Raising a lower bound with T1 and T2 operators, a few at a time: one Ge=N bond and one lone pair of the molecule [NH]=[GeH][F] with its Ge–N–H4 angle at 165°

The molecule FGeH₂N (SMILES [NH]=[GeH][F]), with its Ge–N–H4 angle set to 165°. Bond lengths in Å: N–Ge 1.68. We keep 6 electrons in 5 atom-centred combinations of RHF/def2-SVP orbitals, and freeze the other 44. They are 1 = sp(N→Ge), 2 = sp(Ge→N), 3 = sp(N), 4 = p(N), 5 = p(Ge).

Let a_p and b_p remove an up and a down electron from orbital p, and E_pq = a_p†a_q + b_p†b_q. Then H = Σ h_pq E_pq + ½ Σ (pq|rs) (E_pq E_rs − δ_qr E_ps) is defined by these rounded integrals, with h_pq = h_qp and (pq|rs) = (qp|rs) = (rs|pq). Any others are set to zero. That can drop small repulsion integrals, apart from their mean field, which we add to h. With that and the rounding, this H is only a model of the active space. Energies are in millihartree.
h11 = −3487, h22 = −2121, h33 = −2961, h44 = −3017, h55 = −1672, h12 = −467, h13 = −207, h23 = −97, h45 = −95
(11|11) = 909, (11|22) = 435, (11|33) = 612, (11|44) = 670, (11|55) = 302, (22|22) = 452, (22|33) = 362, (22|44) = 359, (22|55) = 358, (33|33) = 617, (33|44) = 567, (33|55) = 266, (44|44) = 672, (44|55) = 269, (55|55) = 366
(12|12) = 16, (13|13) = 64, (14|14) = 83, (15|15) = 2, (23|23) = 22, (24|24) = 11, (25|25) = 51, (34|34) = 39, (35|35) = 3, (45|45) = 6
(11|12) = 9, (11|13) = 34, (11|23) = −3, (11|45) = −3, (22|12) = 27, (22|13) = 14, (22|45) = 11, (33|12) = 2, (33|13) = 56, (33|23) = 18, (33|45) = −4, (44|12) = 3, (44|13) = 29, (44|23) = 7, (44|45) = −7, (55|12) = 8, (55|13) = 7, (55|23) = −2
(12|13) = −6, (12|23) = −4, (12|45) = 6, (13|23) = 13, (14|24) = 12, (14|25) = 19, (14|34) = 23, (15|24) = 2, (15|25) = 2, (24|25) = 16, (24|34) = 6, (25|34) = 7

E₀ is the lowest energy of this finite-basis H for 6 electrons with total spin 0. ⟨H⟩ is linear in the moments γ_pq = ⟨E_pq⟩ and Γ(pq|rs) = ⟨E_pq E_rs⟩ − δ_qr γ_ps, the spin-free one- and two-electron reduced density matrices (RDMs). As H is real, we can take the state to be real, with γ_pq = γ_qp and Γ(pq|rs) = Γ(rs|pq) = Γ(qp|sr). Minimizing ⟨H⟩ over all values of the moments that meet a chosen set of necessary conditions is a semidefinite program, and gives a lower bound (the variational 2-RDM method, or bootstrap).

Our operators are the excitations E_pq, the triplet excitations M_pq = √6 b_p†a_q, the singlet pairs S_pq = b_q a_p + b_p a_q, the triplet pairs T_pq = √6 a_q a_p, the hole pairs S† and T†, and c_p = √2 a_p and c†. The square roots only clear fractions. Averaging a state over all directions of its spin leaves γ and Γ unchanged, so we always do so, for trial states too. Then γ and Γ determine the averages of our operators' products, through ⟨a_p†a_q⟩ = γ_pq/2, ⟨a_p†b_r†b_s a_q⟩ = [2Γ(pq|rs) + Γ(ps|rq)]/6 and ⟨a_p†a_r†a_s a_q⟩ = [Γ(pq|rs) − Γ(ps|rq)]/6, and the same with a and b exchanged.

The N-representability conditions that we impose are:
- Sum rules, two for the number of electrons and one for the total spin: Σ γ_pp = 6, Σ_r Γ(pq|rr) = 5γ_pq and Σ_r Γ(pr|rq) = −γ_pq.
- The square O†O has ⟨O†O⟩ ≥ 0 for every real combination O of the operators in a chosen basis, so that their moment matrix ⟨A†B⟩ is positive semidefinite. It has a block for each type of operator, and the constant 1 counts as type E. Complete blocks give the P (S, T), Q (S†, T†) and G (E, M) conditions.

For a cubic operator O, the three-body terms cancel in the anticommutator {O†, O} = O†O + OO†, which we take as its square. So ⟨{O†, O}⟩ ≥ 0 is one more condition on the same moments (Erdahl). Cubic operators in the basis get blocks of their own, with entries ⟨{A†, B}⟩. The blocks Ec and Ma hold the products E_pq c_r (spin 1/2) and M_pq a_r (spin 3/2), and if complete they give the T2 condition. Sc and Ta hold S_pq c_r (spin 1/2) and T_pq a_r (spin 3/2), and give T1. Not all are independent, as S_pq c_r + S_qr c_p + S_rp c_q = 0. As in the T2′ condition, block Ec can also take linear operators L′ and L″, through ⟨(O + L′)†(O + L′) + (O + L″)(O + L″)†⟩ ≥ 0. We still write this as ⟨{O†, O}⟩, counting L′ and L″ among O's terms and marking them, as in c1′ and c1″.

This H is small enough to diagonalize, so we do that first. To make a trial state, we take the main kets of the exact lowest state, and optimize and round their amplitudes. This trial state, which we don't normalize, gives an upper bound. In its kets, pq creates the singlet pair a_p†b_q† + a_q†b_p†, and pp creates a_p†b_p†.
ψ = 500|11 33 45⟩ + 475|11 33 44⟩ + 448|12 33 44⟩ + 385|12 33 45⟩ + 326|22 33 44⟩ + 209|11 33 55⟩ + 206|22 33 45⟩ + 118|12 33 55⟩ + 51|22 33 55⟩ + 34|14 25 33⟩ − 31|11 22 33⟩ + 20|11 23 45⟩ + 17|11 23 44⟩ − 16|11 22 44⟩ − 14|13 22 44⟩ − 13|11 44 55⟩ − 13|13 22 45⟩ − 13|33 44 55⟩ − 10|11 22 45⟩ + 9|11 23 55⟩ − 8|12 44 55⟩ − 5|13 22 55⟩ − 4|22 44 55⟩
Its energy is U ≈ −10822.823, and its correlation energy, counted from the determinant of its most occupied natural orbitals, is 42. The orbitals hold 1.30, 0.70, 2.00, 1.34 and 0.66 electrons. By the gap we mean U minus the lower bound, and by a gain or loss a rise or fall of the lower bound. We also use E₀ to judge our progress and decide when to stop.

We start with every linear and quadratic operator in the basis. The bound is then −10823.993.

At each step we look for single operators or small groups that would rule out the current minimizer, and shortlist them, mainly by cheap estimates that use ψ. We try each candidate by solving again, and keep the one that raises the bound most per operator. Those that we show or work through are picked afterwards: the winner, and a sample that favours large gains and violations. Choices are made before rounding, and ties or very near ties are broken arbitrarily. Gains, losses and computed bounds follow from the rounded gaps, so a very small gain or loss shows as zero. Moments, matrix entries, weights and other diagnostics are each rounded from unrounded values, so they can disagree in the last digits, or show as zero when small. Numbers are computed in floating point unless they are called proved. Proved bounds are rounded outwards, and the windows between them come from the printed numbers, as do percentages. By the minimizer we mean the optimal moments, taken near their analytic centre if they aren't unique.

The dual solution is a certificate: it writes ⟨H⟩ as the bound plus nonnegative terms, such as weighted squares. A term's slack is its value in ψ, so the slacks add up to the gap and show where the bound, or ψ, falls short. In a tight certificate, an operator's square can therefore have a large weight only if the operator nearly annihilates ψ. A certificate's split into squares isn't unique, so squares that we quote in different places can come from different splits.

Step 1. The gap is 1.170. We try 22 candidates, and show 6.
Slack in each block or other part of the certificate, leaving out any that rounds to zero: E 0.78, M 0.17, S 0.03, S† 0.08, T† 0.11.
The off-diagonal moments that lower the minimizer's energy most, relative to ψ, are Γ(25|52) = −0.246 (−0.239 in ψ; coefficient 51 in ⟨H⟩, counting every term with this moment), Γ(13|13) = −0.013 (−0.009 in ψ; coefficient 64 in ⟨H⟩), Γ(14|25) = 0.008 (0.014 in ψ; coefficient 38 in ⟨H⟩) and Γ(14|41) = −0.8783 (−0.8758 in ψ; coefficient 83 in ⟨H⟩).
Gains from some candidates: E14c4, E14c5, E15c4 and E15c5 → 0.010; M41a2 and M52a3 → 0.021; M41a5, M51a4, M52a4 and M52a5 → 0.156; M41a5, M52a4 and M52a5 → 0.013; S15c4, S44c1, S45c2 and S55c1 → 0.084; S22c5, S33c5 and S55c4 → 0.016.
A larger group can help where its members can't. So when progress is slow, we may also add many of a block's operators at once, and repeatedly drop those that the certificate needs least. Of the groups along the way that are small enough for one step (never over 14) and keep over 15% of the gain that the pruning starts with, we take the one that gains most per operator. Blocks that are hardly violated or lack fewer than four operators are left out. A dash means that the operators added gain too little to be worth pruning, or that pruning left no such group. In block Ec the pruning starts from only 64 of the missing operators.
block | lowest eigenvalue if complete | missing operators | gain from all | group left by pruning | its gain | per operator
Ec | −0.012 | 135 | 1.141 | E11c2, E12c1, E21c1, E21c2, E33c2, E41c5, E42c4, E42c5, E45c2, E51c4, E52c4, E54c1, E54c2, E55c1 | 0.224 | 0.016
Ma | −0.011 | 50 | 0.846 | M11a2, M14a5, M21a2, M21a3, M32a3, M41a5, M42a5, M51a4, M52a4, M52a5 | 0.489 | 0.049
Sc | −0.015 | 50 | 0.777 | S11c2, S11c3, S22c1, S33c1, S33c2, S44c1, S44c2, S45c1, S55c1, S55c2 | 0.365 | 0.037
We keep M11a2, M14a5, M21a2, M21a3, M32a3, M41a5, M42a5, M51a4, M52a4 and M52a5.

If a square averages to −v at the minimizer, forcing it up to zero should raise the bound by about kv²/2, where k is its stiffness. A new operator often gains more than that, since it allows other squares too. One extra solve gives the stiffness of every square: 1/k = gᵀ(∇²Φ)⁻¹g, where g is the gradient of that average with respect to the independent moments, and Φ = −μ Σ log det is the interior-point solver's barrier, summed over the blocks and scalar inequalities, at the central path's point with μ = gap/200.

Step 2. The gap is 0.681. We try 23 candidates, and show 10.
Terms with most slack, taking at most one from each block: the square of E12 − 0.94 E11 + 0.81 E22 − 0.54 E21 + … with weight 154 has 0.21; the square of T12† + 0.61 T45† − 0.26 T23† + 0.11 T13† with weight 72 has 0.07; the square of M42 − 0.88 M15 − 0.62 M41 − 0.58 M25 + … with weight 11 has 0.05.
(a) The minimizer has Γ(22|22) = 0.1990 (0.2021 in ψ). For A = S22c1, B = S23c1 and C = S33c2,
⟨{A†, A}⟩ = 8 − 4γ11 − 8γ22 + 4Γ(11|22) + 4Γ(22|22) = 0.0025
⟨{A†, B}⟩ = −4γ23 + 2Γ(11|23) + 4Γ(22|23) = 0.030, ⟨{B†, B}⟩ = 4 − 2γ11 − 2γ22 − 2γ33 + Γ(11|22) + Γ(11|33) + 2Γ(22|33) + 2Γ(23|32) = 0.51
⟨{A†, C}⟩ = −4Γ(13|23) = −0.080, ⟨{B†, C}⟩ = 2γ13 + 2Γ(12|23) − 2Γ(13|33) = 0.12, ⟨{C†, C}⟩ = 8 − 4γ22 − 8γ33 + 4Γ(22|33) + 4Γ(33|33) = 2.81
So O = A − 0.07B + 0.03C has ⟨{O†, O}⟩ = −0.0020, against 0.0054 in ψ.
Adding S22c1, S23c1 and S33c2 would give the enlarged matrix the lowest eigenvalue −0.0021, whose eigenvector's square has stiffness 11000, which suggests a gain of 0.024. They gain 0.014, though none of them helps alone.
(b) The minimizer has Γ(24|24) = −0.012 (−0.016 in ψ; coefficient 11 in ⟨H⟩) and Γ(22|55) = 0.4066 (0.4042 in ψ). For A = M24a5, B = M42a5, C = M52a4 and D = M52a5,
⟨{A†, A}⟩ = 3γ22 − 2Γ(22|44) − 2Γ(22|55) − Γ(24|42) − Γ(25|52) + Γ(44|55) − Γ(45|54) = 0.0018
⟨{A†, B}⟩ = −3Γ(24|24) = 0.0348, ⟨{B†, B}⟩ = 3γ44 − 2Γ(22|44) + Γ(22|55) − Γ(24|42) − Γ(25|52) − 2Γ(44|55) − Γ(45|54) = 1.356
⟨{A†, C}⟩ = 3Γ(25|25) = −0.0240, ⟨{B†, C}⟩ = −3Γ(45|45) = −0.676, ⟨{C†, C}⟩ = 3γ55 + Γ(22|44) − 2Γ(22|55) − Γ(24|42) − Γ(25|52) − 2Γ(44|55) − Γ(45|54) = 1.122
⟨{A†, D}⟩ = −3Γ(24|25) = 0.0363, ⟨{B†, D}⟩ = 3γ45 − 2Γ(22|45) − Γ(24|52) − 3Γ(45|55) = 1.096, ⟨{C†, D}⟩ = Γ(22|45) − Γ(24|52) − 3Γ(45|55) = 0.284, ⟨{D†, D}⟩ = 3γ55 − Γ(22|55) − 2Γ(25|52) − 3Γ(55|55) = 1.842
So O = A + 0.22B + 0.2C − 0.18D has ⟨{O†, O}⟩ = −0.0021, against 0.0012 in ψ.
Adding M24a5 would give eigenvalue −0.0025 and stiffness 6500, so we expect 0.020. It gains 0.041.
Gains from other candidates: M31a2 → 0.003; M31a3 → 0.007; M34a5 → 0.011; M41a4 → 0.025; M43a4 → 0.027; M43a5 → 0.026; M51a5 → 0.020; M53a5 → 0.026.
We keep M24a5, which takes two electrons from p(N) and p(Ge) and puts one into sp(Ge→N). The new certificate has M24a5 in the square of M11a2 + 0.77 M14a5 + 0.63 M24a5 + 0.19 M52a4 + …, with weight 22, and its cross terms with M24a5 supply 16 of the coefficient 51 of Γ(25|25) in ⟨H⟩.

Step 3. The gap is 0.640. We try 22 candidates, and show 9.
Slack by part: E 0.29, M 0.02, S 0.03, S† 0.16, T† 0.09, Ma 0.05.
The minimizer has Γ(22|22) = 0.1995 (0.2021 in ψ). For A = S22c1, B = S11c2 and C = S33c2,
⟨{A†, A}⟩ = 8 − 4γ11 − 8γ22 + 4Γ(11|22) + 4Γ(22|22) = 0.0031
⟨{A†, B}⟩ = 4γ12 − 4Γ(11|12) − 4Γ(12|22) = −0.0034, ⟨{B†, B}⟩ = 8 − 8γ11 − 4γ22 + 4Γ(11|11) + 4Γ(11|22) = 0.007
⟨{A†, C}⟩ = −4Γ(13|23) = −0.082, ⟨{B†, C}⟩ = 4Γ(13|13) = −0.050, ⟨{C†, C}⟩ = 8 − 4γ22 − 8γ33 + 4Γ(22|33) + 4Γ(33|33) = 2.81
So O = A + 0.6B + 0.04C has ⟨{O†, O}⟩ = −0.0029, against 0.0068 in ψ.
Adding S11c2, S22c1 and S33c2 would give eigenvalue −0.0021 and stiffness 7400, so we expect 0.016. They gain 0.014, though none of them helps alone.
Other candidates:
add | lowest eigenvector of the enlarged matrix | eigenvalue −v | eigenvector's square in ψ | k | kv²/2 | gain
M31a2 | 0.7 M21a2 + 0.6 M31a2 − 0.2 M42a5 − 0.2 M41a5 + … | −0.0011 | 0.0017 | 19000 | 0.011 | 0.014
M31a2, M34a5 | 0.7 M31a2 + 0.5 M21a2 + 0.4 M34a5 − 0.2 M42a5 + … | −0.0025 | 0.00092 | 11000 | 0.034 | 0.050
M31a2, M34a5, M41a4 | 0.7 M31a2 + 0.4 M21a2 + 0.4 M34a5 − 0.3 M52a4 + … | −0.0030 | 0.0015 | 5100 | 0.023 | 0.067
M41a4 | 0.7 M11a2 + 0.4 M14a5 + 0.3 M41a4 + 0.3 M52a4 + … | −0.00068 | 0.00033 | 40000 | 0.009 | 0.018
M41a4, M53a4 | 0.5 M14a5 + 0.4 M52a4 + 0.4 M41a4 + 0.4 M21a2 + … | −0.0011 | 0.00031 | 24000 | 0.015 | 0.046
M43a4 | 0.5 M11a2 − 0.5 M52a5 − 0.4 M41a5 − 0.018 M43a4 + … | −0.00046 | 0.00013 | 140000 | 0.015 | 0.031
M43a5 | 0.5 M11a2 − 0.5 M52a5 − 0.4 M41a5 − 0.05 M43a5 + … | −0.00043 | 0.00013 | 190000 | 0.018 | 0.031
M53a5 | 0.5 M11a2 − 0.4 M52a5 − 0.4 M41a5 + 0.018 M53a5 + … | −0.00044 | 0.00011 | 130000 | 0.013 | 0.030
We keep M43a4, which takes two electrons from sp(N) and p(N) and puts one into p(N).

Step 4. The gap is 0.609. We try 22 candidates, and show 7.
Gains from some candidates: M21a5, M41a2 and M42a3 → 0.009; M31a2 → 0.012; M31a2 and M34a5 → 0.048; M31a2, M34a5 and M41a4 → 0.070; M41a2, M42a3 and M44a5 → 0.037; M53a4 → 0.013; S11c2, S22c1 and S33c2 → 0.010.
We again add many operators at once and prune them. In block Ec the pruning starts from only 64 of the missing operators.
block | lowest eigenvalue if complete | missing operators | gain from all | group left by pruning | its gain | per operator
Ec | −0.0052 | 135 | 0.580 | E11c2, E12c2, E21c2, E22c1, E33c1, E33c2, E41c5, E42c5, E44c1, E45c1, E52c4, E54c2, E55c1, E55c2 | 0.062 | 0.0044
Ma | −0.0042 | 38 | 0.285 | M12a3, M31a2, M34a5, M43a5, M53a4, M53a5 | 0.144 | 0.024
Sc | −0.0054 | 50 | 0.252 | S11c2, S22c1, S25c4, S33c2, S44c2, S45c2 | 0.134 | 0.022
We keep M12a3, M31a2, M34a5, M43a5, M53a4 and M53a5.

Step 5. The gap is 0.465. We try 16 candidates.
Terms with most slack: the square of E12 + 0.93 E22 − 0.81 E11 − 0.54 E21 + … with weight 162 has 0.19; the square of S14† + 0.57 S24† + 0.42 S15† + 0.35 S25† + … with weight 108 has 0.040.
As a check, we then solve for each operator not yet in block Ma, with these gains: M11a3 → 0.065; M11a4 → 0.000; M11a5 → 0.000; M12a4 → 0.000; M12a5 → 0.000; M13a4 → 0.000; M13a5 → 0.000; M21a4 → 0.000; M21a5 → 0.000; M22a3 → 0.065; M22a4 → 0.000; M22a5 → 0.000; M23a4 → 0.000; M23a5 → 0.000; M31a3 → 0.030; M31a4 → 0.000; M31a5 → 0.000; M32a4 → 0.000; M32a5 → 0.000; M33a4 → 0.000; M33a5 → 0.000; M41a2 → 0.000; M41a3 → 0.000; M41a4 → 0.020; M42a3 → 0.000; M42a4 → 0.000; M44a5 → 0.000; M51a2 → 0.000; M51a3 → 0.000; M51a5 → 0.004; M52a3 → 0.000; M54a5 → 0.000.
The best of these is also the best of our candidates. We keep M11a3, which takes two electrons from sp(N→Ge) and sp(N) and puts one into sp(N→Ge). To see why M12a3 and M11a3 go together, note that M12a3|22 33 45⟩ = M11a3|12 33 45⟩. These kets have amplitudes 206 and 385 in ψ, so they cancel in M12a3 − 0.54 M11a3. Its square averages to 0.029 in ψ, against 0.60 for M12a3 alone. The new certificate has M11a3 in the square of M32a3 + 0.88 M21a2 + 0.83 M11a3 − 0.7 M12a3 + …, with weight 21.

Step 6. The gap is 0.400. We try 6 candidates, and show 3.
add | eigenvector | −v | in ψ | k | kv²/2 | gain
M31a3 | 0.7 M21a2 − 0.5 M31a3 − 0.2 M43a5 + 0.2 M31a2 + … | −0.00051 | 0.00012 | 73000 | 0.009 | 0.019
M41a4 | 0.4 M21a2 + 0.3 M41a4 + 0.3 M52a4 − 0.3 M34a5 + … | −0.00051 | 0.00018 | 33000 | 0.004 | 0.013
M51a5 | 0.5 M31a2 + 0.4 M34a5 − 0.3 M11a3 + 0.3 M51a5 + … | −0.00030 | 0.00018 | 31000 | 0.001 | 0.005
We keep M31a3, which takes two electrons from sp(N→Ge) and sp(N) and puts one into sp(N).

Step 7. The gap is 0.381. We try 6 candidates, and show 2.
Gains from some candidates: M41a4 → 0.007; M51a5 → 0.007.
We again add many operators at once and prune them. In block Ec the pruning starts from only 64 of the missing operators.
block | lowest eigenvalue if complete | missing operators | gain from all | group left by pruning | its gain | per operator
Ec | −0.0032 | 135 | 0.352 | E11c2, E12c2, E21c1, E22c1, E33c2, E42c5, E44c1, E45c1, E45c2, E54c2, E55c1, c1″, c2″ | 0.015 | 0.0012
Ma | −0.0013 | 30 | 0.057 | M11a5, M12a4, M12a5, M21a4, M21a5, M23a4, M31a5, M41a2, M42a3, M51a2, M51a5 | 0.028 | 0.0025
Sc | −0.0014 | 50 | 0.041 | S11c2, S11c4, S11c5, S22c1, S22c3, S22c5, S33c2, S33c4, S33c5, S44c1, S44c2, S44c5, S55c2, S55c4 | 0.008 | 0.0006
We keep M41a4, which takes two electrons from sp(N→Ge) and p(N) and puts one into p(N).

With 21 operators added, the bound is −10823.197 and the gap is 0.374. We stop here, after trying two more steps and undoing them, because they gain little per operator. The first one's best candidate, M11a5, M12a4, M12a5, M13a4, M13a5, M21a4, M21a5, M23a4, M23a5, M31a5, M32a4, M32a5 and M44a5, found by adding many operators at once and pruning them, would gain 0.026, which is only 0.0020 per operator.

To judge what completing one block would gain, we can add up kv²/2 over the negative eigenvectors that it would have at the last minimizer:
block | lowest eigenvalue | Σ kv²/2 | gain
Ec | −0.0033 | 0.35 | 0.345
Ma | −0.0012 | 0.042 | 0.050
Sc | −0.0015 | 0.033 | 0.047
Ta | 0 | 0 | 0.000
Completing every cubic block would leave a gap of 0.026.

To see which of the first 6 choices still matter, we take each out of the final basis in turn:
operators | gain when added | loss if removed now
M11a2, M14a5, M21a2, M21a3, M32a3, M41a5, M42a5, M51a4, M52a4, M52a5 | 0.489 | 0.711
M24a5 | 0.041 | 0.084
M43a4 | 0.031 | 0.042
M12a3, M31a2, M34a5, M43a5, M53a4, M53a5 | 0.144 | 0.214
M11a3 | 0.065 | 0.045
M31a3 | 0.019 | 0.013

The sum-of-squares certificate for the conditions that we chose, rounded to rational numbers and verified in exact arithmetic, proves E₀ ≥ −10823.198. These are some of its main squares:
weight | operator | slack
165 | E12 + 0.92 E22 − 0.82 E11 − 0.54 E21 + … | 0.187
70 | M31a2 − 0.61 M43a5 + 0.54 M34a5 + 0.28 M43a4 + … | 0.017
58 | M21a2 − 0.36 M31a3 + 0.31 M32a3 + 0.28 M52a5 + … | 0.005
54 | M11a2 + 0.44 M11a3 − 0.33 M12a3 − 0.29 M53a5 + … | 0.011
45 | M14a5 − 0.49 M32a3 + 0.47 M24a5 − 0.43 M41a5 + … | 0.007
18 | M41a5 + 0.99 M32a3 + 0.74 M52a5 − 0.26 M52a4 + … | 0.008
The operator E12 − 0.7 E11 takes an electron from the antibonding combination of sp(Ge→N) and sp(N→Ge), φ2 − 0.7φ1 (where φ_p is orbital p), which holds only 0.020 electrons. So its square averages to only 0.040 in ψ, against 1.2 for E12 alone.
Note that M43a5|11 33 55⟩ = M43a4|11 33 45⟩. These kets have amplitudes 209 and 500 in ψ, so they cancel in M43a5 − 0.42 M43a4. Its square averages to 0.021 in ψ, against 0.24 for M43a5 alone.
Note that (M41a5)†|12 33 44⟩ = −(M52a5)†|11 33 45⟩. These kets have amplitudes 448 and 500 in ψ, so they cancel in the adjoint of M41a5 + 0.9 M52a5. Its square averages to 0.076 in ψ, against 1.1 for M41a5 alone.

With the trial state, we have proved −10823.198 ≤ E₀ ≤ −10822.823, a window of 0.375, or 0.89% of ψ's correlation energy. Our earlier diagonalization gave E₀ ≈ −10822.843, so the lower bound is off by 0.355 and the upper by 0.020.